Ising chain, with J₁, J₂, K, L and h

An infinite chain has spins σ = ±1. The energy is the sum over i of w = J₁σᵢ₋₁σᵢ + J₂σᵢ₋₂σᵢ + Kσᵢ₋₃σᵢ₋₂σᵢ₋₁σᵢ + Lσᵢ₋₄σᵢ₋₂σᵢ − hσᵢ. Bound the least energy per site, E₀, over all sequences, for (J₁, J₂, K, L, h) = (4, −4, 3, 3, 3), (1, 3, −2, 2, 1) and (−2, 4, 2, 1, 3).

A sequence is a walk v → v′ on 16 states, the last four symbols, and w(x) is the cost of appending x. For any function u, u(v′) − u(v) telescopes, so E₀ ≥ min [w + u(v′) − u(v)] over all steps. Any cycle's mean cost is an upper bound, and the best u reaches the minimum mean cycle.

For (4, −4, 3, 3, 3), no step is cheaper than appending + to −++−, so E₀ ≥ −4 − 4 − 3 − 3 − 3 = −17.

v | w(+) | w(−)
++++ | 3 | −3
+++− | −11 | 11
++−+ | −1 | 1
++−− | −3 | 3
+−++ | −3 | 3
+−+− | −5 | 5
+−−+ | 5 | −5
+−−− | −9 | 9
−+++ | −3 | 3
−++− | −17 | 17
−+−+ | 5 | −5
−+−− | 3 | −3
−−++ | −9 | 9
−−+− | −11 | 11
−−−+ | 11 | −11
−−−− | −3 | 3

Write the state as abde. A linear program finds the best polynomial u of each degree.
Karp's algorithm finds the cycle (+−+−−−), which gives E₀ ≤ −17/3. Gaps are relative to the full range of the energy per site, from the minimum to the maximum mean cycle, 40/3.
Degree 1, 4 coefficients: u = 3a + 2d + 2e gives E₀ ≥ −11, a gap of 40%.
Degree 2, 10 coefficients: u = (6a + 6b + 6d + 6e − 4bd + be − 4de)/2 gives E₀ ≥ −6, a gap of 2.5%.
Degree 3, 14 coefficients: u = (14a + 14b + 14d + 16e − 13bd + 5be − 11de − 2abd − 2abe)/6 gives E₀ ≥ −17/3. Then no excess Δ = w + u(v′) − u(v) + 17/3 is negative:

v | u | Δ(+) | Δ(−)
++++ | 35/6 | 26/3 | 0
+++− | 19/6 | 4/3 | 40/3
++−+ | 59/6 | 0 | 4/3
++−− | −1/6 | 2 | 0
+−++ | 31/6 | 0 | 2
+−+− | 9/2 | 4/3 | 0
+−−+ | −5/6 | 32/3 | 4/3
+−−− | −53/6 | 0 | 34/3
−+++ | 5/2 | 6 | 28/3
−++− | −3/2 | 0 | 24
−+−+ | 31/6 | 32/3 | 0
−+−− | −37/6 | 14 | 0
−−++ | −5/6 | 0 | 14
−−+− | −1/6 | 0 | 32/3
−−−+ | −11/2 | 64/3 | 0
−−−− | −73/6 | 28/3 | 26/3

Δ vanishes along +−−− → −−−+ → −−+− → −+−+ → +−+− → −+−− → +−−−, which repeats (+−+−−−), so E₀ = (J₂ + h − J₁ − K − 3L)/3 = −17/3. No other cycle ties. A cheapest fault, …(+−+−−−) +−+−+−−− (+−+−−−)…, pays 4/3 on +−+− → −+−+. Now vary h ≥ 0 alone. As E₀ is concave, certificates at the crossings and limits (not shown) prove the whole table.

a ground state | E₀ | range
(+−+−−−) | (h − 20)/3 | 0 ≤ h ≤ 4
(++−) | (−12 − h)/3 | 4 ≤ h ≤ 6
(++++−) | (−12 − 3h)/5 | 6 ≤ h ≤ 21
(+) | 6 − h | h ≥ 21

For (1, 3, −2, 2, 1), no step is cheaper than appending + to ++−−, so E₀ ≥ −1 − 3 − 2 − 2 − 1 = −9.

v | w(+) | w(−)
++++ | 3 | −3
+++− | 5 | −5
++−+ | −3 | 3
++−− | −9 | 9
+−++ | 7 | −7
+−+− | 1 | −1
+−−+ | −7 | 7
+−−− | −5 | 5
−+++ | −1 | 1
−++− | 1 | −1
−+−+ | 1 | −1
−+−− | −5 | 5
−−++ | 3 | −3
−−+− | −3 | 3
−−−+ | −3 | 3
−−−− | −1 | 1

Karp's algorithm finds the cycle (++−−), which gives E₀ ≤ −5. Gaps are relative to the full range, 8.
Degree 1, 4 coefficients: u = (−4a − 3b)/2 gives E₀ ≥ −6, a gap of 13%.
Degree 2, 10 coefficients: u = (e + ae − 4a − 2b − d − ad)/2 gives E₀ ≥ −5. Then no excess Δ = w + u(v′) − u(v) + 5 is negative:

v | u | Δ(+) | Δ(−)
++++ | −3 | 8 | 0
+++− | −5 | 14 | 2
++−+ | −1 | 2 | 6
++−− | −3 | 0 | 16
+−++ | −1 | 14 | 0
+−+− | −3 | 10 | 8
+−−+ | 1 | 0 | 14
+−−− | −1 | 4 | 14
−+++ | 1 | 0 | 0
−++− | 1 | 4 | 0
−+−+ | 1 | 4 | 0
−+−− | 1 | 0 | 8
−−++ | 3 | 6 | 0
−−+− | 3 | 0 | 6
−−−+ | 3 | 2 | 8
−−−− | 3 | 4 | 6

Δ vanishes along ++−− → +−−+ → −−++ → −++− → ++−−, which repeats (++−−), so E₀ = K − J₂ = −5. No other cycle ties. A cheapest fault, …(++−−) ++−++−− (++−−)…, pays 4 on −++− → ++−+ and 2 on ++−+ → +−++, or 6 in all. Now vary L alone.

a ground state | E₀ | range
(++−−−−) | L − 1 | L ≤ −4
(++−−) | −5 | −4 ≤ L ≤ 10/3
(++++−−) | (−5 − 3L)/3 | L ≥ 10/3

For (−2, 4, 2, 1, 3), no step is cheaper than appending + to ++−+, so E₀ ≥ −2 − 4 − 2 − 1 − 3 = −12.

v | w(+) | w(−)
++++ | 2 | −2
+++− | 2 | −2
++−+ | −12 | 12
++−− | −4 | 4
+−++ | −2 | 2
+−+− | 6 | −6
+−−+ | −8 | 8
+−−− | −8 | 8
−+++ | 0 | 0
−++− | 0 | 0
−+−+ | −10 | 10
−+−− | −2 | 2
−−++ | −4 | 4
−−+− | 4 | −4
−−−+ | −6 | 6
−−−− | −6 | 6

Karp's algorithm finds the cycle (+++−−), which gives E₀ ≤ −18/5. Gaps are relative to the full range, 58/5.
Degree 1, 4 coefficients: u = −a − 2b gives E₀ ≥ −8, a gap of 38%.
Degree 2, 10 coefficients: u = (2a + 7b + 9d + 12e − 4ab − 3ae − 10be + 5de)/5 gives E₀ ≥ −18/5. Then no excess Δ = w + u(v′) − u(v) + 18/5 is negative:

v | u | Δ(+) | Δ(−)
++++ | 18/5 | 28/5 | 0
+++− | 2 | 8/5 | 0
++−+ | −2 | 0 | 72/5
++−− | 2/5 | 0 | 12/5
+−++ | 32/5 | 4/5 | 4/5
+−+− | −16/5 | 64/5 | 4/5
+−−+ | 4/5 | 0 | 4
+−−− | −24/5 | 0 | 8
−+++ | 28/5 | 8/5 | 0
−++− | 8/5 | 0 | 12/5
−+−+ | 0 | 0 | 52/5
−+−− | 0 | 12/5 | 4/5
−−++ | 26/5 | 0 | 4
−−+− | −34/5 | 72/5 | 32/5
−−−+ | −2/5 | 16/5 | 16/5
−−−− | −42/5 | 28/5 | 48/5

Δ vanishes along ++−− → +−−+ → −−++ → −+++ → +++− → ++−−, which repeats (+++−−), so E₀ = (J₁ − 3J₂ + K − 3L − h)/5 = −18/5. No other cycle ties. A cheapest fault, …(+++−−) ++++−− (+++−−)…, pays 8/5 on −+++ → ++++. Now vary L alone.

a ground state | E₀ | range
(+−−) | (3L − 1)/3 | L ≤ −19/3
(+++−) | (L − 7)/2 | −19/3 ≤ L ≤ 5/11
(+++−−) | (−15 − 3L)/5 | 5/11 ≤ L ≤ 5/3
(++−) | (−7 − 3L)/3 | L ≥ 5/3